Proving the ground-state spin of a seven-site cluster with nine bonds as a site energy varies

The seven sites have one orbital each, and the nine bonds are 1–2–3–4, 6–7, 1–3, 1–4, 1–5, 1–6 and 2–4. The Hamiltonian is H = −Σ tᵢⱼhᵢⱼ + U Σ nᵢ↑nᵢ↓, where hᵢⱼ = Σσ (c†ᵢσ cⱼσ + h.c.) hops along a bond. The hopping tᵢⱼ is 0.5 on 1–5, and 1 on the other bonds, with U = 6.

Let H(λ) be this Hamiltonian with the energy of site 6 raised by λ. E(S) is the finite model's lowest energy with six electrons and total spin S. Which spin is lowest at each point of 0 ≤ λ ≤ 2?

Lower bounds are rounded down, intervals where the spin is proved are rounded inwards, and those that contain a crossing outwards. Percentages come from the printed intervals.

Values on a grid prove nothing in between, but each E is a minimum of functions linear in λ, and so is concave. It therefore lies above the chord through any two lower bounds, between their points, and below the straight line ⟨H(λ)⟩ of any one trial state, whose slope is that state's occupation of the shifted sites. The lower bounds below come from verified Cholesky factorizations (the numbers of multiplets are 490 for S = 0 and 588 for S = 1; 1.7 s in all), and the lines from the lowest state at each point, rounded upwards.

λ | E(0) ≥ | line above E(0) | E(1) ≥ | line above E(1) | other spins ≥
0 | −4.3490 | −4.3489 + 1.0121λ | −4.3356 | −4.3355 + 0.9193λ | −3.7603
0.14 | −4.2077 | −4.3485 + 1.0066λ | −4.2078 | −4.3347 + 0.9068λ | −3.6386
0.2 | −4.1473 | −4.3481 + 1.0043λ | −4.1536 | −4.3337 + 0.9012λ | −3.5870
0.5 | −3.8787 | −4.3137 + 0.8703λ | −3.8879 | −4.3224 + 0.8693λ | −3.3361
1 | −3.4594 | −4.2625 + 0.8032λ | −3.4698 | −4.2681 + 0.7984λ | −2.9500
1.265 | −3.2525 | −4.2104 + 0.7573λ | −3.2647 | −4.211 + 0.7482λ | −2.7667
1.5 | −3.0800 | −4.1442 + 0.7096λ | −3.0950 | −4.1363 + 0.6943λ | −2.6191
2 | −2.7551 | −3.9249 + 0.585λ | −2.7827 | −3.8794 + 0.5484λ | −2.3557

The lines above E(1) from λ = 1.5 and 2 meet at λ ≈ 1.7608, at a height of −2.9138. The nearest rival chord, under E(0), is at −2.9105 there and clears both ends too, so S = 1 on that whole interval. The points were chosen one at a time, each near the middle of a long stretch that was still open. Using every interval's chords and the lines from its two ends, they decide this much:

point added | proved | share of the range left open
0 and 2 | S = 0 on (0, 0.05); S = 1 on (1.89, 2) | 92%
1 | S = 0 on (0, 0.09); S = 1 on (0.89, 1.1) and (1.83, 2) | 77%
0.5 | S = 0 on (0, 0.11); S = 1 on (0.38, 1.1) and (1.83, 2) | 50%
1.5 | S = 0 on (0, 0.11); S = 1 on (0.38, 1.26) and (1.27, 2) | 14%
0.2 | S = 0 on (0, 0.132); S = 1 on (0.143, 1.26) and (1.27, 2) | 1.1%
0.14 | S = 0 on (0, 0.137); S = 1 on (0.14, 1.26) and (1.27, 2) | 0.65%
1.265 | S = 0 on (0, 0.1376); S = 1 on (0.1396, 2) | 0.10%

The singlet and the triplet cross somewhere in 0.1376 ≤ λ ≤ 0.1396. At λ = 0.14 their lines' slopes are 1.0066 and 0.9068, so raising λ favours the triplet.